Rydberg blockade on a 21-site patch of the square lattice, at detuning Δ = 0.5

21 atoms sit on a square grid of spacing 1 (dots are empty):
  1  2  3  4
  5  6  7  8
  9 10 11 12
 13 14 15 16
 17 18 19 20
  .  .  . 21
A radius of 2.1 blockades 80 pairs. No such pair may be doubly excited. In units of half the Rabi frequency, H = −Σ σˣᵢ − Δk on the allowed configurations, where k counts excited atoms and Δ = 0.5. Bound the lowest energy E₀.

Bounds, including those on Hψ/ψ, ⟨k⟩ and the cliques' levels, are rounded outwards (lower ones down, upper ones up). Widths come from the printed bounds.

Keeping the blockade only inside the cliques {1,5,6,9}, {2,3,4,7}, {8,11,12}, {10,13,14,15,18}, {16,19,20,21}, {17} enlarges the space, which can only lower the energy. Each clique is then a superatom whose drive grows as √size, with lowest level −(0.5 + √(0.25 + 4×5))/2 = −2.5, −(0.5 + √(0.25 + 4×4))/2 > −2.266, −(0.5 + √(0.25 + 4×3))/2 = −2 and −(0.5 + √(0.25 + 4×1))/2 > −1.281, so E₀ ≥ −2.5 − 3×2.266 − 2 − 1.281 = −12.579.

Off-diagonal elements are ≤ 0, so E₀ ≥ min Hψ/ψ for any ψ > 0 (Barta). The N(k) configurations with k excitations leave at most F(k) atoms free to be excited. Take ψ = 0.55ᵏ. Then Hψ/ψ (last column) is lowest for an excited set that leaves the most free:
k | N | such a set | its free atoms | F | −k/0.55 − 0.5k − 0.55F ≥
0 | 1 | {} | {1…21} | 21 | −11.55
1 | 21 | {21} | {1…15,17,18} | 17 | −11.67
2 | 130 | {17,21} | {1…8,10,11,12,15} | 12 | −11.24
3 | 279 | {1,4,21} | {10,11,13,14,15,17,18} | 7 | −10.81
4 | 186 | {1,4,10,17} | {16,20,21} | 3 | −10.93
5 | 27 | {1,4,10,16,17} | {} | 0 | −11.6
So this ψ gives E₀ ≥ −11.67. From above, ψ = 0.5ᵏ weights the rows by N×0.25ᵏ ≈ 1, 5.25, 8.13, 4.36, 0.727, 0.0264. The unrounded weights give ⟨k⟩ ≥ 1.930, so E₀ ≤ −(0.5 + 2/0.5)⟨k⟩ ≤ −8.68.

Now let ψ be any function of k. Barta gives E₀ ≥ −11.11 if every ratio r(k) = ψ(k+1)/ψ(k) has F(k)r(k) ≤ 11.11 − 0.5k − k/r(k−1). Rounding each down:
  r(0) = 11.11/21 → 0.529
  r(1) = (11.11 − 0.5 − 1/0.529)/17 → 0.5129
  r(2) = (11.11 − 1 − 2/0.5129)/12 → 0.5175
  r(3) = (11.11 − 1.5 − 3/0.5175)/7 → 0.5446
  r(4) = (11.11 − 2 − 4/0.5446)/3 → 0.5883
and finally 11.11 − 2.5 − 5/0.5883 ≈ 0.11 ≥ 0. This is a tridiagonal eigenproblem with squared off-diagonals (k+1)F(k) = 21, 34, 36, 28, 15. Rayleigh's upper bound replaces F(k) by its mean (k+1)N(k+1)/N(k), giving 21, 2²×130/21 ≈ 24.8, 3²×279/130 ≈ 19.3, 4²×186/279 ≈ 10.7, 5²×27/186 ≈ 3.63.

Barta's and Rayleigh's bounds, each optimized separately, with parameters counted after symmetry and widths relative to the 6.5482 that driving provably gains below −2.5:
  ψ(k), from the two tridiagonal eigenvalues (5 parameters): [−11.1057, −8.7432], 36%
  a factor per excited atom (21 parameters, 0.1 s): [−11.2015, −8.9733], 34%
  × a function of k (25 parameters, 0.1 s): [−10.0941, −8.9969], 17%
  × a factor per free atom (45 parameters, 0.3 s): [−9.3173, −9.0424], 4.2%
  eigenvector (all 644 configurations): [−9.0483, −9.0482]

Elsewhere ψ(k) gives [−4.31, −3.82] at Δ = −4, [−9.89, −7.83] at Δ = 0, [−15.66, −12.61] at Δ = 2 and [−100.75, −100.18] at Δ = 20. For large Δ the ends approach −5Δ − 15/Δ and −5Δ − 3.63/Δ.